Classical spins with compass terms on the sodalite net, with J₁, J₂ and K₂

The infinite sodalite net has sites (2,1,0), (1,2,0), (2,0,1), (0,2,1), (1,0,2), (0,1,2), repeated with periods (2,2,2), (2,−2,2) and (−2,2,2), with metric R² = x² + y² + z². Each site has a classical unit vector S in three dimensions, and each pair of class 1 has the energy J₁ S·S′ and each pair of class 2 has the energy J₂ S·S′ + K₂(n·S)(n·S′). For the separation (x, y, z) from S to S′, n is the shortest integer vector along it.

class | R² | example | pairs per site
1 | 2 | (2,1,0) to (1,2,0) | 2
2 | 4 | (2,−1,0) to (2,1,0) | 1

Bound the ground-state energy per site, E₀, for (J₁, J₂, K₂) = (−2, 3, −2), (1, 3, −3), (−1, 3, 2) and (2, 2, 1).

Lower bounds given as decimals are rounded down. Gaps come from the printed bounds.

The Luttinger–Tisza method relaxes |S| = 1 on every site to ⟨|S|²⟩ = 1 on average. The energy is then a quadratic form in Fourier modes, so E₀ ≥ min λ(k), where λ is the lowest eigenvalue of Λ = ½ Σ M e^(ik·r), summed over the separations r from one sublattice to another, with M the matrix of a bond S·MS′. Here k·r = ux + vy + wz, and the sublattices are those of (0,1,2), (0,2,1), (1,0,2), (1,2,0), (2,0,1) and (2,1,0). The nonzero upper entries are
Λ(1x,2x) = Λ(1y,2y) = Λ(1z,2z) = Λ(5x,6x) = Λ(5y,6y) = Λ(5z,6z) = (1/2)J₁ e^(i(v−w))
Λ(1x,3x) = Λ(1y,3y) = Λ(1z,3z) = Λ(4x,6x) = Λ(4y,6y) = Λ(4z,6z) = (1/2)J₁ e^(i(u−v))
Λ(1x,4x) = Λ(1y,4y) = Λ(1z,4z) = Λ(3x,6x) = Λ(3y,6y) = Λ(3z,6z) = (1/2)J₁ e^(i(−u−v))
Λ(1x,5x) = Λ(1y,5y) = Λ(1z,5z) = Λ(2x,6x) = Λ(2y,6y) = Λ(2z,6z) = (1/2)J₁ e^(i(v+w))
Λ(1x,6x) = Λ(1z,6z) = J₂ cos 2v
Λ(1y,6y) = J₂ cos 2v + K₂ cos 2v
Λ(2x,3x) = Λ(2y,3y) = Λ(2z,3z) = Λ(4x,5x) = Λ(4y,5y) = Λ(4z,5z) = (1/2)J₁ e^(i(−u−w))
Λ(2x,4x) = Λ(2y,4y) = Λ(2z,4z) = Λ(3x,5x) = Λ(3y,5y) = Λ(3z,5z) = (1/2)J₁ e^(i(u−w))
Λ(2x,5x) = Λ(2y,5y) = J₂ cos 2w
Λ(2z,5z) = J₂ cos 2w + K₂ cos 2w
Λ(3x,4x) = J₂ cos 2u + K₂ cos 2u
Λ(3y,4y) = Λ(3z,4z) = J₂ cos 2u

Symmetric points of the zone, with some exact eigenvalues, are:
k₁ = (0°, 0°, 0°): −J₂ − K₂ (×3), −J₂ (×6), J₂ − J₁ (×3), and six more
k₂ = (90°, 0°, 0°): −J₂ − K₂ (×3), −J₂ (×6), J₁ + J₂ (×3), and six more
k₃ = (45°, 45°, 0°): −J₂ − K₂, −J₂ (×2), −J₁ (×3), 0 (×3), J₁ (×3), and six more
k₄ = (45°, 45°, 45°): −J₁ (×9), J₁ (×9)

For (−2, 3, −2), the largest singular value of M is 2 in class 1 and 3 in class 2, so term by term E₀ ≥ −2·2 − 3 = −7.
In floating point, λ = −3, −3, −3, −2 at the symmetric points. The least found is −3, at k₁, k₂ and k₃. A grid of N steps along each reciprocal period misses at most B(2π/N)²/8, where B sums bounds on Λ's second derivatives in those phases. With B = 27/8, the grids N = 8, 32 (refined only where needed, in interval arithmetic) each have the least λ = −3, and so prove E₀ ≥ −3.27, −3.017, in 10 s.
Coplanar spins with periods (2,2,2), (2,−2,2), (−2,2,2), pointing along [0,0,1] at (2,1,0); [0,1,0] at (1,2,0), (2,0,1); [0,−1,0] at (0,2,1), (1,0,2); [0,0,−1] at (0,1,2), have energies per site, coupling by coupling, of (0, −3, 0) and E = −3. So −3.017 ≤ E₀ ≤ −3. Relative to the size of the upper bound, the gaps were 133% (terms) and 0.57% (Luttinger–Tisza, all from the grid and rounding).

For (1, 3, −3), the largest singular value of M is 1 in class 1 and 3 in class 2, so term by term E₀ ≥ −2·1 − 3 = −5.
Here λ = −3, −3, −3, −1 at the symmetric points. The least found is −3, at k₁, k₂ and k₃. With B = 45/16, the grids N = 8, 32 each have the least λ = −3, and so prove E₀ ≥ −3.22, −3.014, in 10 s.
Coplanar spins with periods (2,2,2), (2,−2,2), (−2,2,2), pointing along [0,0,1] at (2,1,0); [0,−1,0] at (1,2,0), (0,2,1); [0,1,0] at (2,0,1), (1,0,2); [0,0,−1] at (0,1,2), have energies (0, −3, 0) and E = −3. So −3.014 ≤ E₀ ≤ −3. The gaps were 67% (terms) and 0.47% (Luttinger–Tisza, all from the grid and rounding).

For (−1, 3, 2), the largest singular value of M is 1 in class 1 and 5 in class 2, so term by term E₀ ≥ −2·1 − 5 = −7.
Here λ = −5, −5, −5, −1 at the symmetric points. The least found is −5, at k₁, k₂ and k₃. With B = 69/16, the grids N = 8, 64 each have the least λ = −5, and so prove E₀ ≥ −5.34, −5.0052, in 40 s.
Noncoplanar spins with periods (2,2,2), (2,−2,2), (−2,2,2), pointing along [0,1,0] at (2,1,0); [−1,0,0] at (1,2,0); [0,0,1] at (2,0,1); [0,0,−1] at (0,2,1); [1,0,0] at (1,0,2); [0,−1,0] at (0,1,2), have energies (0, −3, −2) and E = −5. So −5.0052 ≤ E₀ ≤ −5. The gaps were 40% (terms) and 0.10% (Luttinger–Tisza, all from the grid and rounding).

For (2, 2, 1), the largest singular value of M is 2 in class 1 and 3 in class 2, so term by term E₀ ≥ −2·2 − 3 = −7.
Here λ = −3, −3, −3, −2 at the symmetric points. The least found is −3, at k₁, k₂ and k₃. With B = 27/8, the grids N = 8, 32 each have the least λ = −3, and so prove E₀ ≥ −3.27, −3.017, in 10 s.
Noncoplanar spins with periods (2,2,2), (2,−2,2), (−2,2,2), pointing along [0,−1,0] at (2,1,0); [1,0,0] at (1,2,0); [0,0,−1] at (2,0,1); [0,0,1] at (0,2,1); [−1,0,0] at (1,0,2); [0,1,0] at (0,1,2), have energies (0, −2, −1) and E = −3. So −3.017 ≤ E₀ ≤ −3. The gaps were 133% (terms) and 0.57% (Luttinger–Tisza, all from the grid and rounding).